A sum of squares for spinless fermions on a graph of six sites and seven bonds

The c are fermion operators, and n = c†c. There are N particles. Enclose the lowest eigenvalue E₀ of
  H = 2n₁n₂ − n₁n₃ − n₂n₄ − n₃n₅ − n₃n₆ − n₄n₅ − n₄n₆ − (c†₁c₂ + c†₁c₃ + c†₂c₄ + c†₃c₅ + c†₃c₆ + c†₄c₅ + c†₄c₆ + h.c.); N = 2

Bounds are rounded outwards (lower ones down, upper ones up). Unless stated otherwise, percentages come from the rounded numbers as printed.

The aim is to write the energy as a constant plus squares A†A, whose means cannot be negative. H is unchanged by complex conjugation and the site permutations (5 6) and (1 2)(3 4). Average the ground state over the group that these generate, and write ≃ between operators that then have equal means. Then H ≃ −2c†₁c₂ − 4c†₁c₃ − 8c†₃c₅ + 2n₁n₂ − 2n₁n₃ − 4n₃n₅. Take
  A₁ = 4c₂ − 5c₃ − 5c₄ + 2c₅ + 8c₆ − 4n₁c₂
    A₁†A₁ = 16n₂ + 25n₃ + 25n₄ + 4n₅ + 64n₆ − 16n₁n₂ − (20c†₂c₃ + 20c†₂c₄ − 8c†₂c₅ − 32c†₂c₆ − 25c†₃c₄ + 10c†₃c₅ + 40c†₃c₆ + 10c†₄c₅ + 40c†₄c₆ − 16c†₅c₆ − 20n₁c†₂c₃ − 20n₁c†₂c₄ + 8n₁c†₂c₅ + 32n₁c†₂c₆ + h.c.) ≃ 16n₁ + 50n₃ + 68n₅ − 40c†₁c₃ − 40c†₁c₄ + 80c†₁c₅ + 50c†₃c₄ − 200c†₃c₅ + 32c†₅c₆ − 16n₁n₂ + 40n₁c†₂c₃ − 80n₁c†₂c₅ + 40n₂c†₁c₃
  A₂ = 5c₁ − 6c₂ + 3c₄ − 5n₂c₁ − 3n₂c₄
    A₂†A₂ = 25n₁ + 36n₂ + 9n₄ − 25n₁n₂ − 9n₂n₄ − (30c†₁c₂ − 15c†₁c₄ + 18c†₂c₄ + 15n₂c†₁c₄ + h.c.) ≃ 61n₁ + 9n₃ − 60c†₁c₂ − 36c†₁c₃ + 30c†₁c₄ − 25n₁n₂ − 9n₁n₃ − 30n₁c†₂c₃
  A₃ = 5n₃c†₆ + 6n₆c†₃
    A₃†A₃ = 25n₃ + 36n₆ − 61n₃n₆ − (30c†₃c₆ + h.c.) ≃ 25n₃ + 36n₅ − 60c†₃c₅ − 61n₃n₅
  A₄ = 2c†₁ + 3c†₂ + 5c†₃ + 5c†₄ + 4c†₅ + 4c†₆ − 3n₁c†₂ − 2n₂c†₁
    A₄†A₄ = 95 − 13n₁ − 13n₂ − 25n₃ − 25n₄ − 16n₅ − 16n₆ + 13n₁n₂ − (10c†₁c₃ + 10c†₁c₄ + 8c†₁c₅ + 8c†₁c₆ + 15c†₂c₃ + 15c†₂c₄ + 12c†₂c₅ + 12c†₂c₆ + 25c†₃c₄ + 20c†₃c₅ + 20c†₃c₆ + 20c†₄c₅ + 20c†₄c₆ + 16c†₅c₆ − 15n₁c†₂c₃ − 15n₁c†₂c₄ − 12n₁c†₂c₅ − 12n₁c†₂c₆ − 10n₂c†₁c₃ − 10n₂c†₁c₄ − 8n₂c†₁c₅ − 8n₂c†₁c₆ + h.c.) ≃ 95 − 26n₁ − 50n₃ − 32n₅ − 50c†₁c₃ − 50c†₁c₄ − 80c†₁c₅ − 50c†₃c₄ − 160c†₃c₅ − 32c†₅c₆ + 13n₁n₂ + 50n₁c†₂c₃ + 80n₁c†₂c₅ + 50n₂c†₁c₃
  A₅ = 9n₁ − 9c†₁c₃ + 5n₁n₂ − 6n₁n₃
    A₅†A₅ = 81n₁ + 81n₃ + 115n₁n₂ − 153n₁n₃ − 60n₁n₂n₃ − (81c†₁c₃ + 45n₂c†₁c₃ + h.c.) ≃ 81n₁ + 81n₃ − 162c†₁c₃ + 115n₁n₂ − 153n₁n₃ − 90n₂c†₁c₃ − 60n₁n₂n₃
  (Σn − 2) ≃ −2 + 2n₁ + 2n₃ + 2n₅, whose mean is 0
Let W = A₁†A₁ + 3A₂†A₂ + 6A₃†A₃ + A₄†A₄ + A₅†A₅ − 129(Σn − 2), and compare it with the energy term by term:
operator | coefficient in W | in 90H
c†₁c₂ | 3·(−60) = −180 | −180
c†₁c₃ | −40 + 3·(−36) − 50 − 162 = −360 | −360
c†₃c₅ | −200 + 6·(−60) − 160 = −720 | −720
n₁n₂ | −16 + 3·(−25) + 13 + 115 = 37 | 180
n₁n₃ | 3·(−9) − 153 = −180 | −180
n₃n₅ | 6·(−61) = −366 | −360
n₃ | 50 + 3·9 + 6·25 − 50 + 81 − 129·2 = 0 | 0
c†₃c₄ | 50 − 50 = 0 | 0
c†₁c₄ | −40 + 3·30 − 50 = 0 | 0
n₁c†₂c₃ | 40 + 3·(−30) + 50 = 0 | 0
n₂c†₁c₃ | 40 + 50 − 90 = 0 | 0
n₅ | 68 + 6·36 − 32 − 129·2 = −6 | 0
c†₅c₆ | 32 − 32 = 0 | 0
c†₁c₅ | 80 − 80 = 0 | 0
n₁c†₂c₅ | −80 + 80 = 0 | 0
n₁ | 16 + 3·61 − 26 + 81 − 129·2 = −4 | 0
n₁n₂n₃ | −60 | 0
1 | 95 − 129·(−2) = 353 | 0
So 90H ≃ W − 353 + 4n₁ + 6n₅ + 143n₁n₂ + 6n₃n₅ + 60n₁n₂n₃. As ⟨W⟩ ≥ 0 and products of n's have means in [0, 1] and the other terms in [−½, ½], E₀ ≥ −353/90 ≥ −3.9223.

For an upper bound, take the state (unnormalized; a ket lists its sites' occupations, and its own creation operators stand in the order of those sites):
  6|101000⟩ + 5|100100⟩ + 5|100010⟩ + 5|100001⟩ + 5|011000⟩ + 6|010100⟩ + 5|010010⟩ + 5|010001⟩ + 2|001010⟩ + 2|001001⟩ + 2|000110⟩ + 2|000101⟩ on sites 1, 2, 3, 4, 5 and 6, with ⟨c†₁c₂⟩ = 55/119, ⟨c†₁c₃⟩ = ⟨c†₂c₄⟩ = 10/119, ⟨c†₃c₅⟩ = ⟨c†₃c₆⟩ = ⟨c†₄c₅⟩ = ⟨c†₄c₆⟩ = 55/238, ⟨n₁n₂⟩ = 0, ⟨n₁n₃⟩ = ⟨n₂n₄⟩ = 18/119, ⟨n₃n₅⟩ = ⟨n₃n₆⟩ = ⟨n₄n₅⟩ = ⟨n₄n₆⟩ = 2/119
This gives −2·(55/119) − 4·(10/119) − 8·(55/238) = −370/119 from the hopping and −2·(18/119) − 4·(2/119) = −44/119 from the interaction. So ⟨H⟩ = −414/119 ≤ −3.4789.

Hence −3.9223 ≤ E₀ ≤ −3.4789, a gap of 14% of the energy that the trial state gains by hopping (3.109). Numerically (uncertified) E₀ ≈ −3.4842, so the lower bound has 99% of the slack. Of the unrounded lower bound's slack in the ground state, in shares rounded to add up, the squares in turn hold under 1%, 12%, 20%, 2%, 57%, and the leftover terms 9%.